Two-electron density-matrix bounds for thiirane (C₂H₄S), (12e, 12o)

The model geometry is C2v, with these bond lengths in Å: C1–C2 1.48; each C–S 1.81; C1–H1, C1–H2, C2–H3, C2–H4 1.09. Angle: H1–C1–C2 118°. Dihedral: S–C1–C2–H3 −107°. H is the Coulomb Hamiltonian of 12 electrons in the 12 natural orbitals of a ¹A₁ CASSCF/def2-SVP solution, with 10 inner orbitals (6 a₁, 2 b₁, 2 b₂) kept full. This finite model is defined by its integrals in double precision, and its lower bounds say nothing about the continuum.

Orbitals (C2v labels; main atomic weights):
1 (b₂): σ(C–H); H 1s 42%, C 2s 37%
2 (a₁): σ(C–H); H 1s 46%, C 2p 30%
3 (b₁): σ(C–H); C 2p 61%, H 1s 38%
4 (a₂): σ(C–H); C 2p 51%, H 1s 49%
5 (a₁): σ(C–S); C 2p 48%, S 3p 48%
6 (b₂): σ(C–S); S 3p 60%, C 2p 35%
7 (b₂): σ*(C–S); C 2p 50%, S 3p 39%
8 (a₁): σ*(C–S); S 3p 41%, C 2p 25%
9 (a₁): σ*(C–H); H 1s 49%, C 2s 21%
10 (b₁): σ*(C–H); H 1s 57%, C 2p 30%, non-valence 12%
11 (b₂): σ*(C–H); H 1s 54%, C 2s 21%
12 (a₂): σ*(C–H); H 1s 49%, C 2p 46%

The determinant Φ with occupations |222222000000⟩ lies at −475.3774 hartree. E is H's lowest singlet eigenvalue, in millihartree (mEh) from there, and −E will be called the correlation energy. How closely does each positivity condition bound E, and what does it forbid?

Energy bounds are rounded outwards (lower ones down, upper ones up). The gaps and percentages that follow come from the printed numbers, and are rounded down where marked ≥.

⟨H⟩ is linear in the one- and two-electron density matrices (the moments), so its minimum under conditions that every state obeys is a lower bound, here certified in interval arithmetic. The minimizing moments are called the optimum. With annihilators a, occupations n = a†a and their total N, ⟨B†B⟩ ≥ 0 for any linear combination B of monomials aa (D), a†a† (Q) or a†a (G). For aaa (T1) or a†aa (T2), the three-electron terms cancel in ⟨B†B + BB†⟩ ≥ 0. The moments are spin-invariant, and obey the sum rules ⟨X(N − 12)⟩ = ⟨XS_z⟩ = 0 for X = 1 or a†a. So the 12 electrons form 21 singlet and 45 triplet pairs, as do the 12 holes. The 1,446 distinct moments fill blocks of these sizes.
operators | A₁ | A₂ | B₁ | B₂
D, Q, spin 0 | 26 | 16 | 16 | 20
D, Q, spin 1 | 14 | 16 | 16 | 20
G, spin 0 | 40 | 32 | 32 | 40
G, spin 1 | 40 | 32 | 32 | 40
T1, spin 1/2 | 148 | 138 | 138 | 148
T1, spin 3/2 | 52 | 58 | 58 | 52
T2, spin 1/2 | 448 | 416 | 416 | 448
T2, spin 3/2 | 200 | 196 | 196 | 200

H couples Φ by V = 139 mEh to a function with occupations |222211110000⟩ that lies Δ = 1267 above it, so those two alone reach about Δ/2 − √(V² + Δ²/4) = −15. Full CI (57,008 ¹A₁ functions) gives a state Ψ with the leading weights |222222000000⟩ 0.928, |222211110000⟩ 0.011, |222220200000⟩ 0.0082, |221122000101⟩ 0.0037, |222202200000⟩ 0.0037, |222202020000⟩ 0.0032 and occupations 1.982, 1.982, 1.980, 1.977, 1.967, 1.963, 0.045, 0.027, 0.020, 0.020, 0.019, 0.019. Ψ proves E ≤ −124.865 and is numerically exact, so a lower bound's gap to that is its own slack. Among cheaper upper bounds, CISD (193 functions) gives −117.1, CISDT (1,523 functions) gives −117.6 and CISDTQ (7,174 functions) gives −124.60.

In the ladder, Pauli caps each spin orbital at one electron. An eigenvalue is the least value of a condition's mean square over B with coefficients of norm 1, and the last column has those below −10⁻⁵ of the next two conditions, at each optimum.
conditions | E ≥ | gap | gap over −E | seconds | eigenvalues
D | −10455 | 10330.135 | 8273% | 1.5 | Q −4.9, G −29
D+Pauli | −7272 | 7147.135 | 5724% | 1.7 | Q −1.0, G −9.9
DQ | −2755 | 2630.135 | 2106% | 1.8 | G −5.0, T1 −0.50
DG | −141.62 | 16.755 | 13% | 2.4 | Q −0.036, T1 −0.034
DQG | −137.33 | 12.465 | 10% | 2.6 | T1 −0.0065, T2 −0.012
DQG+T1 | −128.50 | 3.635 | 2.9% | 7.9 | T2 −0.0045
DQG+T2 | −125.232 | 0.367 | 0.29% | 71 | –
DQG+T1+T2 | −125.232 | 0.367 | 0.29% | 56 | –

D alone lets orbital 1 [σ(C–H)] hold 5.39 electrons, and Pauli closes 31% of the D gap.

The D+Pauli optimum violates Q, for example on orbitals 3, 4 [σ(C–H)]. For B = a†₃↑a†₄↓, B†B = (1−n₃↑)(1−n₄↓) = 1 − n₃↑ − n₄↓ + n₃↑n₄↓ has the mean 0.003 in Ψ, but −0.954 in that optimum. In all, Q closes 63% of the D+Pauli gap. Imposing this inequality alone gains next to nothing. All of Q on these 2 orbitals gives E ≥ −6848, or 9.4% of the gain from Q.

The DQ optimum violates G, for example on orbitals 2 [σ(C–H)], 6 [σ(C–S)], 7 [σ*(C–S)] and 9 [σ*(C–H)]. Take B₁ = a†₉↑a₇↓ and B₂ = a†₂↑a₆↓.
rounded mean of | Ψ | DQ
B₁†B₁ = n₇↓(1−n₉↑) = n₇↓ − n₇↓n₉↑ | 0.021 | 0.094
B₂†B₂ = (1−n₂↑)n₆↓ = n₆↓ − n₂↑n₆↓ | 0.008 | −0.291
B₁†B₂ = a†₇↓a₉↑a†₂↑a₆↓ = a†₂↑a†₇↓a₉↑a₆↓ | 0.003 | −0.915
The last column's −0.291 for B₂ is already impossible, and the cross term makes it worse. For B = B₁ + B₂, ⟨B†B⟩ = 0.094 − 0.291 − 2×0.915 = −2.027, against 0.035 in Ψ. In all, G closes 99.5% of the DQ gap. Imposing this 2×2 block alone gives E ≥ −2740, or 0.6% of the gain from G. All of G on these 4 orbitals gives E ≥ −2721, or 1.3% of that gain.

The DG optimum violates Q, for example on orbitals 6 [σ(C–S)] and 7 [σ*(C–S)]. Take B₁ = a†₇↑a†₇↓ and B₂ = a†₆↑a†₆↓.
rounded mean of | Ψ | DG
B₁†B₁ = (1−n₇↑)(1−n₇↓) = 1 − n₇↑ − n₇↓ + n₇↑n₇↓ | 0.968 | 0.968
B₂†B₂ = (1−n₆↑)(1−n₆↓) = 1 − n₆↑ − n₆↓ + n₆↑n₆↓ | 0.010 | 0.004
B₁†B₂ = a₇↓a₇↑a†₆↑a†₆↓ = a†₆↑a†₆↓a₇↓a₇↑ | −0.091 | −0.111
In the last column the cross term's size exceeds the Cauchy–Schwarz limit √(0.968×0.004) = 0.062. For B = B₁ + 6B₂, ⟨B†B⟩ = 0.968 + 36×0.004 − 12×0.111 = −0.220, against 0.236 in Ψ. In all, Q closes 26% of the DG gap. Imposing this 2×2 block alone gives E ≥ −141.54, or 1.9% of the gain from Q. All of Q on these 2 orbitals gives E ≥ −141.49, or 3.0% of that gain.

The DQG optimum violates T1, for example on orbitals 5, 6 [σ(C–S)] and 7, 8 [σ*(C–S)]. Take B₁ = a₈↑a₆↓a₆↑ and B₂ = a₇↑a₆↓a₅↑ (braces are anticommutators).
rounded mean of | Ψ | DQG
{B₁†, B₁} = n₆↑n₆↓n₈↑ + (1−n₆↑)(1−n₆↓)(1−n₈↑) = 1 − n₆↑ − n₆↓ − n₈↑ + n₆↑n₆↓ + n₆↑n₈↑ + n₆↓n₈↑ | 0.0142 | 0.0192
{B₂†, B₂} = n₅↑n₆↓n₇↑ + (1−n₅↑)(1−n₆↓)(1−n₇↑) | 0.0098 | 0.0049
{B₁†, B₂} = [n₆↓ + (1−n₆↓)]a†₆↑a†₈↑a₇↑a₅↑ = a†₆↑a†₈↑a₇↑a₅↑ | 0.0104 | 0.0114
In the last column the cross term's size exceeds the Cauchy–Schwarz limit √(0.0192×0.0049) = 0.0097. For B = B₁ − 2B₂, ⟨B†B + BB†⟩ = 0.0192 + 4×0.0049 − 4×0.0114 = −0.0068, against 0.0118 in Ψ. In all, T1 closes 71% of the DQG gap. Imposing this 2×2 block alone gives E ≥ −137.24, or 1.0% of the gain from T1. All of T1 on these 4 orbitals gives E ≥ −137.06, or 3.1% of that gain.

The DQG optimum violates T2, for example on orbitals 5, 6 [σ(C–S)] and 7, 8 [σ*(C–S)]. Take B₁ = a†₇↓a₈↑a₆↑ and B₂ = a†₇↓a₇↑a₅↑.
rounded mean of | Ψ | DQG
{B₁†, B₁} = n₆↑(1−n₇↓)n₈↑ + (1−n₆↑)n₇↓(1−n₈↑) = n₇↓ − n₆↑n₇↓ + n₆↑n₈↑ − n₇↓n₈↑ | 0.0141 | 0.0193
{B₂†, B₂} = n₅↑n₇↑(1−n₇↓) + (1−n₅↑)(1−n₇↑)n₇↓ | 0.0099 | 0.0044
{B₁†, B₂} = [(1−n₇↓) + n₇↓]a†₆↑a†₈↑a₇↑a₅↑ = a†₆↑a†₈↑a₇↑a₅↑ | 0.0104 | 0.0114
In the last column the cross term's size exceeds the Cauchy–Schwarz limit √(0.0193×0.0044) = 0.0092. For B = B₁ − 2B₂, ⟨B†B + BB†⟩ = 0.0193 + 4×0.0044 − 4×0.0114 = −0.0087, against 0.0121 in Ψ. In all, T2 closes 97% of the DQG gap. Imposing this 2×2 block alone gives E ≥ −137.22, or 0.9% of the gain from T2. All of T2 on these 4 orbitals gives E ≥ −136.95, or 3.1% of that gain.

T2 closes 90% of the DQG+T1 gap. Its eigenvalue −0.0045 at that optimum belongs to B = 0.23 n₇↑a₆↑ − 0.21 a†₇↑a₈↑a₅↑ − 0.19 a†₈↑a₇↑a₅↑ − 0.17 a†₇↓a₈↓a₅↑ + 0.17 a†₉↑a₁₁↑a₂↑ + …

The optima's moments, here and above, are uncertified. In this selection, n with no arrow counts both spins, and S is an orbital's spin.
rounded mean of | Ψ | DQG+T1+T2 | DQG+T1 | DQG | DQ
n₁ | 1.982 | 1.982 | 1.982 | 1.979 | 1.000
n₂ | 1.982 | 1.982 | 1.981 | 1.979 | 1.000
n₃ | 1.980 | 1.980 | 1.979 | 1.979 | 1.000
n₄ | 1.977 | 1.977 | 1.974 | 1.975 | 1.000
n₅ | 1.967 | 1.966 | 1.966 | 1.963 | 1.000
n₆ | 1.963 | 1.963 | 1.960 | 1.955 | 1.000
n₇ | 0.045 | 0.045 | 0.049 | 0.050 | 1.000
n₈ | 0.027 | 0.027 | 0.028 | 0.031 | 1.000
n₉ | 0.020 | 0.020 | 0.021 | 0.022 | 1.000
n₁₀ | 0.020 | 0.020 | 0.021 | 0.023 | 1.000
n₁₁ | 0.019 | 0.020 | 0.020 | 0.022 | 1.000
n₁₂ | 0.019 | 0.019 | 0.019 | 0.022 | 1.000
a†₇↑a†₇↓a₆↓a₆↑ | −0.091 | −0.092 | −0.099 | −0.111 | 0.000
a†₇↑a†₇↓a₅↓a₅↑ | −0.061 | −0.061 | −0.062 | −0.065 | 0.000
a†₈↑a†₈↓a₅↓a₅↑ | −0.058 | −0.059 | −0.062 | −0.079 | 0.000
S₇·S₈ | −0.007 | −0.008 | −0.007 | −0.005 | 0.124
S₅·S₆ | −0.007 | −0.007 | −0.007 | −0.003 | 0.347

So −125.232 ≤ E ≤ −124.865. CISD provably holds at least 117.1/137.33 ≥ 85.2% of the correlation energy by DQG, and 117.1/125.232 ≥ 93.5% by DQG+T1+T2.